Glauber dynamics of a lattice gas on the honeycomb lattice

Every site of the honeycomb lattice (each site has 3 neighbours) has a particle (●) or none (○). A configuration's weight has a factor 1/3 per bond with both ends occupied and 2/3 per particle. At rate 1 each site is redrawn given the rest. Bound the generator's least nonzero decay rate Δ, for all large periodic systems whose sides are multiples of 6 cells.

All bounds and ranges are rounded outwards (lower limits down, upper ones up). The percentage width comes from the printed bounds.

Dobrushin's bound. A one-site difference between two coupled copies heals at rate 1. It spreads to a neighbour no faster than its influence, the total variation by which it changes that neighbour's law. So Δ ≥ 1 − Σ influence. Throughout, outside neighbours are treated as independent, even if shared or adjacent, which only adds cases. A site's law, as one neighbour (the partner) changes, with one row for each value of its odds:
other neighbours | odds ●:○ without the partner | P(●) if the partner is ●, ○ | influence
●● | 2:27 | 2/83, 2/29 | 108/2407
●○ | 2:9 | 2/29, 2/11 | 36/319
○○ | 2:3 | 2/11, 2/5 | 12/55
Here 1 − (3·12/55) gives Δ ≥ 19/55.

Pairs. Minus the generator is a sum H of projectors hₓ = 1 − (conditional average over site x), which commute unless adjacent, so H² ≥ H + Σ{h,h′} over bonds. Also {h,h′} ≥ −c(h + h′), with c the two sites' maximal correlation given the rest. The largest distinct values:
their odds without each other | joint weights | c²
2:3, 2:3 | [[4,18], [18,27]] | 216²/(22·45·22·45) = 144/3025
So the largest c equals the largest influence, and this gains nothing on Dobrushin.

The coefficient of h may depend on the other sites, which h leaves alone. An exact check shows {h,h′} + ah + a′h′ ≥ 0 with these a, listed by the site's odds without its partner, for partner ●, ○:
2:27 → 0.19, 0.05; 2:9 → 0.26, 0.11; 2:3 → 0.35, 0.19
Over its bonds, a site's a add up to 3·0.19 = 0.57 amid ●●●; 0.05 + 2·0.26 = 0.57 amid ●●○; 2·0.11 + 0.35 = 0.57 amid ●○○; 3·0.19 = 0.57 amid ○○○. The largest possible sum is 0.57, so Δ ≥ 0.43.

Clusters. A semidefinite program shares the products in H² among the bonds and the connected sets of k sites, so that each set's Σb{h,h′} + Σah is ≥ 0 for every boundary. Then Δ ≥ 1 − Σa, summed over the sets that contain a site.
k | shapes | boundary cases | Δ ≥ (each a constant) | Δ ≥ (each a depends on the neighbours) | unknowns in the latter | seconds
2 | 1 | 6 | 0.345 | 0.456 | 6 | 0.01
3 | 1 | 18 | 0.403 | 0.474 | 20 | 0.04
4 | 2 | 37 | 0.460 | 0.490 | 36 | 0.2
5 | 2 | 84 | 0.476 | 0.493 | 65 | 3
Without the positive products of non-neighbours, k = 5 gives 0.469.

Upper bound. Δ ≤ ⟨H²⟩/⟨H⟩ for any test function. Take Σεₓuₓ, with u = 1, 0 on ●, ○ and ε alternating in sign. With dₓ = hₓuₓ, the ratio is 1 + 2Σ_bonds Re(ε*ε′)⟨dd′⟩/Σ_sites |ε|²⟨d²⟩. Each average lies between its extremes over all boundary conditions of a surrounding patch:
patch | ⟨d²⟩ | ⟨dd′⟩ | Δ ≤
6 sites (0.01 s) | 0.149 to 0.212 | 0.023 to 0.0416 | 0.675
10 sites (0.01 s) | 0.153 to 0.182 | 0.024 to 0.0361 | 0.605
14 sites (0.02 s) | 0.161 to 0.179 | 0.0249 to 0.0296 | 0.583
20 sites (0.3 s) | 0.17 to 0.178 | 0.0267 to 0.0293 | 0.550
Per cell, the last is 1 + (−6·0.0267)/(2·0.178). So 0.493 ≤ Δ ≤ 0.550, a width of 10% of the upper bound.